Ground-space overlaps and the gap of a spin-1 chain with dilute antiferromagnetic order

On an infinite chain with the spin-1 states |+⟩, |0⟩, |−⟩, Ω has amplitudes ⋯A(s₁)A(s₂)⋯, where
A(+) = [[0,−3], [0,0]]
A(0) = [[1,0], [0,1]]
A(−) = [[0,0], [−1,0]]
In H = Σhᵢ, each h projects 2 adjacent sites on the kernel of their density matrix in Ω. Bound the bulk gap Δ.

All bounds are rounded outwards (lower ones down, upper ones up). Percentages come from the printed bounds.

The entries of A(s₁)A(s₂) give the 2-site states that occur in Ω:
(1,1): 3|+−⟩ + |00⟩
(1,2): −3|+0⟩ − 3|0+⟩
(2,1): −|0−⟩ − |−0⟩
(2,2): |00⟩ + 3|−+⟩
They span 4 of 9 dimensions. Products of length 2 span all 2×2 matrices and 3 sites have exactly 4 zero-energy states. So on any longer stretch those differ only by their end indices, and Ω is the infinite chain's only one.

Lower bounds. Let εₘ be the least nonzero level of m consecutive terms with open ends. Terms more than 1 apart commute, so their products are ≥ 0, and ‖h‖ ≤ 1. Squaring the block and adding its translates, as Knabe did, then gives Δ ≥ (mεₘ − 1)/(m − 1). Gosset and Mozgunov's weights j(m + 1 − j) on the terms give (28/27)(ε₆ − 3/28) at m = 6. A semidefinite program also finds a γ for which H² − γH splits into positive m-term pieces and positive distant products, so Δ ≥ γ.
m | largest matrix | εₘ ≥ | Knabe | Gosset–Mozgunov | unknowns in the program | γ | seconds
2 | 7 | 1/2 | none | none | 5 | none | 0.01
3 | 19 | 0.3873 | 0.0809 | 0.121 | 59 | 0.173 | 0.06
4 | 51 | 0.3248 | 0.0997 | 0.148 | 525 | 0.18790 | 0.3
5 | 141 | 0.2861 | 0.107 | 0.156 | 4407 | 0.18853 | 22
6 | 393 | 0.2616 | 0.113 | 0.160 | – | not run | 0.4

The transfer map E(X) = ΣA(s)XA(s)ᵀ is [[1,9], [1,1]] on X₁₁,X₂₂ and 1 on X₁₂ (likewise transposed). From (x + 2)(x − 1)²(x − 4) = 0 its top eigenvalue is λ = 4, with left eigenvector L = diag(1, 3) and right R = diag(3, 1). The next in modulus is −2, so the correlation length is 1.44.

Inner products of n-site ground states are entries of Eⁿ, here block by block:
E²: [[10,18], [2,10]]; 1
E³: [[28,108], [12,28]]; 1
E⁴: [[136,360], [40,136]]; 1
E⁵: [[496,1584], [176,496]]; 1
They fix δ = ‖G_XY G_YZ − G_XYZ‖, where G projects on the zero-energy states of adjacent stretches X, Y, Z. Following Fannes, Nachtergaele and Werner, cover the chain by blocks XY of m terms, s = |X| = |Z| sites apart. Each is at least εₘ(1 − G), and those projectors add up to an operator with gap at least 1 − 2δ. Averaging over the s placements gives Δ ≥ (s/m)εₘ(1 − 2δ):
2+1+2 sites: δ² = (373 + 5√609)/2088, δ ≤ 0.488, Δ ≥ (2/2)·1/2·0.024 ≥ 0.0120
2+2+2 sites: δ ≤ 0.236, Δ ≥ (2/3)·0.3873·0.528 ≥ 0.136
3+2+3 sites: δ ≤ 0.247, Δ ≥ (3/4)·0.3248·0.506 ≥ 0.123
3+3+3 sites: δ ≤ 0.124, Δ ≥ (3/5)·0.2861·0.752 ≥ 0.129
4+3+4 sites: δ ≤ 0.125, Δ ≥ (4/6)·0.2616·0.75 ≥ 0.130
Nachtergaele's martingale method instead sorts an excitation by the leftmost site Z at which it leaves the ground space. If YZ has n sites and m terms, X is infinite and δ√n < 1, then Δ ≥ εₘ(1 − δ√n)²/m:
∞+2+1 sites: δ ≤ 0.222, δ√3 ≤ 0.385, Δ ≥ 1/2·0.615²/2 ≥ 0.0945
∞+3+1 sites: δ ≤ 0.109, δ√4 ≤ 0.218, Δ ≥ 0.3873·0.782²/3 ≥ 0.0789
∞+4+1 sites: δ ≤ 0.0543, δ√5 ≤ 0.122, Δ ≥ 0.3248·0.878²/4 ≥ 0.0625
∞+5+1 sites: δ ≤ 0.0271, δ√6 ≤ 0.067, Δ ≥ 0.2861·0.933²/5 ≥ 0.0498
∞+6+1 sites: δ ≤ 0.0136, δ√7 ≤ 0.036, Δ ≥ 0.2616·0.964²/6 ≥ 0.0405

One site has density matrix [[3,0,0], [0,2,0], [0,0,3]]/8. A single mode Σₓe^(ikx)(Oₓ − ⟨O⟩)Ω is orthogonal to Ω, so Δ is at most its energy f/S, where f and S are the Fourier sums over all x of ⟨O₀†HOₓ⟩ and of the connected Cₓ = ⟨O₀†Oₓ⟩. Leaving out each O that repeats a bound:
O | ⟨O⟩ | C₀, C₁, C₂ | f | k | S | Δ ≤
Sᶻ | 0 | 3/4, −9/16, 9/32 | 51/176 − (51/176) cos k | π | 3 | 17/88
|+⟩⟨+| | 3/8 | 15/64, −9/64, 9/128 | 51/352 − (3/32) cos k | π | 51/64 | 56/187
|+⟩⟨0| | 0 | 1/4, 3/32, 3/128 | 47/176 + (25/176) cos k | 0 | 1/2 | 9/11
|+⟩⟨−| | 0 | 3/8, 0, 0 | 21/32 − (3/32) cos k | 0 | 3/8 | 3/2
|0⟩⟨+| | 0 | 3/8, 3/32, 3/128 | 153/352 + (27/176) cos k | 0 | 5/8 | 207/220
|0⟩⟨0| | 1/4 | 3/16, 0, 0 | 51/176 − (15/176) cos k | 0 | 3/16 | 12/11
Optimizing a plane wave of one tensor that replaces the A's on 1, 2, 3, 4, 5 sites (8, 24, 72, 216, 648 parameters, 2 s) gives Δ ≤ 17/88, 0.18902, 0.18891, 0.18890, 0.18890 at k = π.

So 0.18853 ≤ Δ ≤ 0.18890, a width of 0.20% of the upper bound. Overlapping blocks reach 72% of the upper bound, and the martingale method 50%.